Which solvable potential comes closest to a sum of two powers?

In the continuum in three dimensions, H = −∇² + V(r) (ħ = 1, mass ½), with V(r) = r⁴ + 4√r. With n radial nodes, bound the levels (n = 2, ℓ = 1), (n = 3, ℓ = 0), (n = 0, ℓ = 6) and (n = 2, ℓ = 3) by pointwise comparison with solvable potentials. Errors, in brackets, are relative to the kinetic energy.

Bounds are rounded outwards (lower ones down, upper ones up). Errors and the gap come from the printed numbers.

Let U be V plus the centrifugal term. If U − W ≥ c everywhere, min–max puts each level above c plus W's level, and U − W ≤ c puts it below. Each c is proved in interval arithmetic, for rounded parameters. Only some of the forms tried are listed. On each side the last is the best, leaving aside any that barely improves on a simpler one. Errors are measured from the middle of the node count's interval.

For n = 2, ℓ = 1, U = r⁴ + 4√r + 2/r², and a validated node count gives 30.90 < E < 30.91, with a kinetic energy near 18.0.
- The oscillator form, W = s(s − 1)/r² + b²r², has the level b(4n + 2s + 1). With s = 2 and b = 2.42: W = 2/r² + 5.8564r² and U − W ≥ −3.4, tightest at r ≈ 1.6. Adding 2.42·13 ≈ 31.46 gives E ≥ 28.0 (16%).
- The Morse form, W = α²b²(e^(−2α(r − s)) − 2e^(−α(r − s))), has the level −α²(b − n − ½)² if b > n + ½, on the whole line, which only lowers it. With α = 0.46, s = 0.968 and b = 25: W = 132.25[e^(−0.92(r − 0.968)) − 2e^(−0.46(r − 0.968))] and U − W ≥ 135.26, tightest at r ≈ 0.45 and 1.9. Adding −(0.46·22.5)² ≈ −107.12 gives E ≥ 28.1 (16%).
- From below, the search found no gain from moving s away from 2 in the oscillator form.
- The trigonometric Rosen–Morse form, W = s(s − 1)α²/sin²(αr) − bα cot(αr), has the level −b²/(2n + 2s)² + α²(n + s)² inside a wall at π/α. With α = 1.1, s = 2.73 and b = 8.96: W = 5.714709/sin²(1.1r) − 9.856 cot(1.1r) and U − W ≤ 6.31, tightest at r ≈ 0.58 and 2.1. Adding 5.203² − (8.96/9.46)² ≈ 26.17 gives E ≤ 32.5 (8.9%).
The gap is 24%. This is how far the two best curves lie from U:
r | 0.3 | 0.52 | 1.4 | 2.1 | 2.4
probability inside r | 2% | 15% | 50% | 88% | 99%
Morse, below | 4.30 | 0.42 | 2.29 | 0.90 | 5.92
trigonometric Rosen–Morse, above | 7.54 | 0.15 | 2.13 | 0.06 | 9.28

For n = 3, ℓ = 0, U = r⁴ + 4√r, and a validated node count gives 36.65 < E < 36.66, with a kinetic energy near 21.8.
- Morse, with α = 0.75, s = 0.453 and b = 10.8: W = 65.61[e^(−1.5(r − 0.453)) − 2e^(−0.75(r − 0.453))] and U − W ≥ 54.86, tightest at r ≈ 0 and 1.8. Adding −(0.75·7.3)² ≈ −29.98 gives E ≥ 24.8 (54%).
- Oscillator, with s = 1 and b = 2.53: W = 6.4009r² and U − W ≥ −4.94, tightest at r ≈ 1.7. Adding 2.53·15 ≈ 37.95 gives E ≥ 33.0 (17%).
- Trigonometric Rosen–Morse, with α = 1.2, s = 1.67 and b = 6.39: W = 1.611216/sin²(1.2r) − 7.668 cot(1.2r) and U − W ≤ 9.89, tightest at r ≈ 0.35 and 2.1. Adding 5.604² − (6.39/9.34)² ≈ 30.94 gives E ≤ 40.9 (19%).

For n = 0, ℓ = 6, U = r⁴ + 4√r + 42/r², and a validated node count gives 33.982 < E < 33.983, with a kinetic energy near 19.6.
- Oscillator, with s = 7 and b = 2.52: W = 42/r² + 6.3504r² and U − W ≥ −4.789, tightest at r ≈ 1.7. Adding 2.52·15 ≈ 37.800 gives E ≥ 33.01 (5.0%).
- Morse, with α = 0.24, s = 1.64 and b = 103: W = 611.0784[e^(−0.48(r − 1.64)) − 2e^(−0.24(r − 1.64))] and U − W ≥ 638.917, tightest at r ≈ 1.3. Adding −(0.24·102.5)² ≈ −605.160 gives E ≥ 33.75 (1.2%).
- Trigonometric Rosen–Morse, with α = 0.86, s = 8.01 and b = 16: W = 41.52861396/sin²(0.86r) − 13.76 cot(0.86r) and U − W ≤ −12.368, tightest at r ≈ 1.4 and 2.0. Adding 6.8886² − (16/16.02)² ≈ 46.455 gives E ≤ 34.09 (0.55%).

For n = 2, ℓ = 3, U = r⁴ + 4√r + 12/r², and a validated node count gives 41.942 < E < 41.943, with a kinetic energy near 25.1.
- Oscillator, with s = 4 and b = 2.63: W = 12/r² + 6.9169r² and U − W ≥ −6.55, tightest at r ≈ 1.8. Adding 2.63·17 ≈ 44.71 gives E ≥ 38.1 (15%).
- Morse, with α = 0.32, s = 1.32 and b = 56.6: W = 328.044544[e^(−0.64(r − 1.32)) − 2e^(−0.32(r − 1.32))] and U − W ≥ 339.99, tightest at r ≈ 0.77 and 2.1. Adding −(0.32·54.1)² ≈ −299.71 gives E ≥ 40.2 (6.9%).
- Trigonometric Rosen–Morse, with α = 0.95, s = 4.85 and b = 14.4: W = 16.85193125/sin²(0.95r) − 13.68 cot(0.95r) and U − W ≤ 1.665, tightest at r ≈ 0.83 and 2.2. Adding 6.5075² − (14.4/13.7)² ≈ 41.243 gives E ≤ 42.91 (3.9%).

By these comparisons, the step from (n = 2, ℓ = 1) up to (n = 0, ℓ = 6) is between 1.2 and 6.0, which proves their order.